Ground-state bootstrap of a Kerr oscillator with two-photon driving

A bosonic mode a has, with no cut-off on the number of quanta,
  H = a†²a² − 4a†a + 2(a†² + a²) − 0.5(a†²a + a†a²) − 0.1(a†³a + a†a³).
Bound its lowest eigenvalue E₀ on both sides.

Bounds, including derived ones, are rounded outwards (lower ones down, upper ones up). Widths and growth factors come from the printed numbers, and keep two significant digits.

Means are taken in a ground state, averaged over complex conjugation, so they are real. The equation of motion is
  [a, H] = −0.3a†²a + 2a†a² − 0.1a³ − a†a − 0.5a² + 4a† − 4a
For y(m, n) = ⟨a†ᵐaⁿ⟩, stationarity is the recursion
  −0.1(m − 3n) y(m + 2, n) + 2(m − n) y(m + 1, n + 1) − 0.1(3m − n) y(m, n + 2) − 0.5(m − 2n) y(m + 1, n) − 0.5(2m − n) y(m, n + 1) + 0.1n(3n − 43) y(m + 1, n − 1) + (m − n)(m + n − 5) y(m, n) − 0.1m(3m − 43) y(m − 1, n + 1) + 0.5n(n − 1) y(m, n − 1) − 0.5m(m − 1) y(m − 1, n) + 0.1n(n − 1)(n − 22) y(m, n − 2) − 0.1m(m − 1)(m − 22) y(m − 2, n) = 0
Some of its first cases, as ⟨[O, H]⟩ = 0, are
  O = a: −0.1⟨a³⟩ + 1.7⟨a†a²⟩ − 0.5⟨a²⟩ − ⟨a†a⟩ = 0
  O = a²: −0.2⟨a⁴⟩ + 4⟨a†a³⟩ − 0.6⟨a†²a²⟩ − ⟨a³⟩ − 2⟨a†a²⟩ − 6⟨a²⟩ + 7.4⟨a†a⟩ − ⟨a⟩ + 4 = 0
  O = a†a²: 0.1⟨a†a⁴⟩ + 1.5⟨a†²a³⟩ − 1.5⟨a†²a²⟩ − 4⟨a³⟩ + 5.4⟨a†a²⟩ − ⟨a†a⟩ + 4⟨a⟩ = 0
  O = a³: −0.3⟨a⁵⟩ + 6⟨a†a⁴⟩ − 0.9⟨a†²a³⟩ − 1.5⟨a⁴⟩ − 3⟨a†a³⟩ − 6⟨a³⟩ + 10.2⟨a†a²⟩ − 3⟨a²⟩ + 11.4⟨a⟩ = 0
No operator lowers the ground energy, so ⟨O†[H, O]⟩ ≥ 0:
  O = a: 0.4⟨a†a³⟩ − 2⟨a†²a²⟩ + 1.5⟨a†a²⟩ − 4⟨a²⟩ + 4⟨a†a⟩ ≥ 0
  O = a†: −0.4⟨a†a³⟩ + 2⟨a†²a²⟩ − 1.5⟨a†a²⟩ + 3.4⟨a²⟩ − 2⟨a⟩ − 4 ≥ 0
  O = a†a: 0.4⟨a†a³⟩ + 0.5⟨a†a²⟩ − 8⟨a²⟩ ≥ 0
  O = a²: 0.8⟨a†²a⁴⟩ − 4⟨a†³a³⟩ + 3⟨a†²a³⟩ − 7.4⟨a†a³⟩ + 6⟨a†²a²⟩ + ⟨a†a²⟩ − 4⟨a²⟩ ≥ 0
  O = a†²: −0.8⟨a†²a⁴⟩ + 4⟨a†³a³⟩ − 3⟨a†²a³⟩ + 3.4⟨a†a³⟩ + 18⟨a†²a²⟩ − 15⟨a†a²⟩ + 15.2⟨a²⟩ − 12⟨a⟩ − 12 ≥ 0

For a short certificate, H equals −14.7 + v†Gv, where the positive pivots of G's Gaussian elimination show that it is a sum of squares:
  v = (a², a†a, a†², a, a†, 1), G = [0.34969, −0.2377, 0, −0.1368, 0.04515, 2.017; −0.2377, 0.6076, 0.1377, −0.05324, −0.244, −2.496; 0, 0.1377, 0.04271, −0.04515, −0.06596, −0.3466; −0.1368, −0.05324, −0.04515, 0.10346, 0.0542, −0.4212; 0.04515, −0.244, −0.06596, 0.0542, 0.1101, 0.79712; 2.017, −2.496, −0.3466, −0.4212, 0.79712, 14.50448], pivots ≈ 0.35, 0.45, 2.0×10⁻⁴, 0.0020, 3.5×10⁻⁴, 0.030
So E₀ ≥ −14.7.

By themselves, squares O†O with O above degree 2 add nothing, since their leading terms can't cancel. They count in the rows that impose both ⟨O†O⟩ ≥ 0 and ⟨O†[H, O]⟩ ≥ 0. The table has the least and greatest ⟨H⟩ that the constraints allow, for all O up to a degree, from exactly checked semidefinite duals. The width between them is relative to 0.632, the best upper bound's gain over the best coherent state, whose energy is about −13.767.

constraints | free moments | lower | upper | width | seconds
squares only | 8 | −14.662 | none | — | 0.01
both, degree 2 | 9 | −14.662 | −4.874 | 15 | 0.04
both, degree 3 | 12 | −14.484 | −12.666 | 2.9 | 0.07
both, degree 4 | 15 | −14.4023 | −14.366 | 0.057 | 0.1
both, degree 5 | 18 | −14.399239 | −14.399169 | 1.1×10⁻⁴ | 0.2
both, degree 6 | 21 | −14.399180082 | −14.3991759 | 6.6×10⁻⁶ | 0.5
both, degree 7 | 24 | −14.399180082 | −14.399180081 | 1.6×10⁻⁹ | 2

A trial state with 70 oscillator states gives E₀ ≤ −14.399180081. With constraints left out at degree 5, each bound's distance from the opposite end of the best interval, [−14.399180082, −14.399180081], grows by the factor in brackets:

restriction | lower | upper
O above degree 2 only annihilates | −14.612 (×3600) | −6.320 (×7.3×10⁵)
O above degree 2 has at most one creation operator | −14.4058 (×110) | −14.355 (×4000)
⟨O†[H, O]⟩ ≥ 0 only to degree 4, stationarity kept | −14.39929 (×1.9) | −14.39849 (×62)
⟨O†O⟩ only to degree 4 | −14.39941 (×3.9) | −14.399151 (×2.6)

With ⟨H⟩ at most the trial state's energy, the constraints bound other means, beside uncertified values.

mean of | certified at degree 5 | an optimum with squares only
a†a | [3.6824, 3.6909] | 3.71
a†²a² | [12.118, 12.152] | 11.89
a† + a | [0.5351, 0.5416] | 0.52
a†² + a² | [−6.4098, −6.4054] | −6.35

The best coherent state, rounded to a = 0.3 + 1.8i, gives E₀ ≤ −13.732. On the Fock states |1⟩, |2⟩, |3⟩, |5⟩, |7⟩,
  H = [−4, −0.5√2, 1.9√6, 0, 0; −0.5√2, −6, −√3, 0, 0; 1.9√6, −√3, −6, 3.4√5, 0; 0, 0, 3.4√5, 0, 1.5√42; 0, 0, 0, 1.5√42, 14],
and the vector (−0.46, 0.18, 1, −0.72, 0.25) gives E₀ ≤ −13.91. The ratio ⟨a†²a²⟩/⟨a†a⟩² is in [0.8895, 0.8962], so the number distribution is narrower than Poisson's.